A strict-correlation bound on the ground state of five electrons hopping on 9 sites of a square lattice

A finite lattice model has five spin-½ electrons, at most two per site. The sites are A (0,0), B (1,0), C (2,0), D (0,1), E (1,1), F (2,1), G (3,1), H (1,2), J (2,2):

  A B C
  D E F G
    H J

The screened pair energy 120 exp(−r/5)/r is rounded to w = 98, 64, 40, 34, 24, 22, 20 at squared distances r² = 1, 2, 4, 5, 8, 9, 10. A pair on one site has w = 150. An attraction −w to J (−150 on the site itself) gives the rounded site energies v = A −24, B −34, C −40, D −34, E −64, F −98, G −64, H −98, J −150. With n_i counting the particles on site i, the Hamiltonian is Ĥ = T + Σ v_i n_i + W, where W is the total repulsion and T hops with amplitude −t = −15 along the bonds AB, AD, BC, BE, CF, DE, EF, EH, FG, FJ, HJ. E₀ is its lowest eigenvalue.

Bounds are rounded outwards (lower ones down, upper ones up). Gaps come from the printed numbers.

The pair energies are
    A   B   C   D   E   F   G   H   J
A 150  98  40  98  64  34  20  34  24
B     150  98  64  98  64  34  40  34
C         150  34  64  98  64  34  40
D             150  98  40  22  64  34
E                 150  98  40  98  64
F                     150  98  64  98
G                         150  34  64
H                             150  98
J                                 150

Upper bounds. Without hopping, the best configuration (list of occupied sites) is ACGHJ, with repulsion 40 + 20 + 34 + 24 + 64 + 34 + 40 + 34 + 64 + 98 = 452 and site energy −376, so E₀ ≤ 76. A trial vector from diagonalizing 3024 states of least |S_z| gives E₀ ≤ 27.54, with ⟨n⟩ = A 0.70, B 0.35, C 0.53, D 0.34, E 0.08, F 0.09, G 0.97, H 0.69, J 1.26 (rounding makes them total 5.01). Gaps are relative to the 48.46 that hopping gains.

Lower bounds. For any potential u, Ĥ = (T + Σ (v_i + u_i) n_i) + (W − Σ u_i n_i). The first part describes free fermions, and is at least the sum of its lowest filled levels, which are rounded down here. The second is classical, and is at least its minimum over the 882 configurations.
1. Take u = 0. The filled levels sum to −2·158.47 − 2·108.00 − 100.17 = −633.11. The classical minimum is 440, at ACDGJ. So E₀ ≥ −193.11 (gap 455%).
2. Take u = −v, which leaves bare hopping. The filled levels sum to −2·41.16 − 2·22.74 − 15.00 = −142.80. The classical minimum is 452 − 376 = 76, at ACGHJ. So E₀ ≥ −66.80 (gap 195%).
3. Take the mean field of the trial occupations, Σ_{j≠i} w_ij ⟨n_j⟩ + 75⟨n_i⟩, rounded and shifted: u = (0, 63, 40, 31, 125, 166, 33, 76, 77). The filled levels sum to −2·78.83 − 2·36.25 − 33.28 = −263.44. The classical minimum is 654 − 502 = 152, at BDFFH. So E₀ ≥ −111.44 (gap 287%).
4. Maximize over u, which is Kohn–Sham theory with the strictly correlated functional, and round: u = (0, 31.5, 11, 15.5, 91, 127, 24, 63, 109). The filled levels sum to −2·57.92 − 2·45.71 − 42.83 = −250.09. The classical minimum is 452 − 207 = 245, at ACGHJ (tied with AEGJJ, AFGHJ, BDFGJ, BDGHJ and BDGJJ). So E₀ ≥ −5.09 (gap 67%).

Before u is rounded, mixtures of the free ground states and of the classical minima share one density, A 0.66, B 0.34, C 0.47, D 0.34, E 0.11, F 0.15, G 1.00, H 0.78, J 1.14 (uncertified; rounding makes them total 4.99). The determinant of the filled levels is itself a trial state, with energy at most 68.4. The gap of 32.63 has two sources: the trial vector lies 13.85 above step 4's sum of levels and 18.78 above its classical minimum. Eight of the vector's likeliest configurations are
configuration | repulsion W | Σu | W − Σu above its minimum | probability
ACGHJ | 452 | 207 | 0 | 0.257
ABGHJ | 480 | 227.5 | 7.5 | 0.098
ACGJJ | 530 | 253 | 32 | 0.078
CDGHJ | 488 | 222.5 | 20.5 | 0.076
BDGHJ | 488 | 243 | 0 | 0.067
BDGJJ | 534 | 289 | 0 | 0.057
ABGJJ | 546 | 273.5 | 27.5 | 0.047
CDGJJ | 546 | 268.5 | 32.5 | 0.041

Changing the hopping, with u optimized anew and each gap relative to that hopping's gain:
t | E₀ ≥, with u = 0 | E₀ ≥, best u | E₀ ≤ | gap
2 | −154.9 | 70.36 | 75.06 | 500%
5 | −159.0 | 57.13 | 70.17 | 224%
15 | −193.2 | −5.09 | 27.54 | 67%
20 | −218.8 | −41.60 | −3.77 | 47%
50 | −438.3 | −295.55 | −236.01 | 19%
200 | −1822.0 | −1685.23 | −1608.26 | 4.6%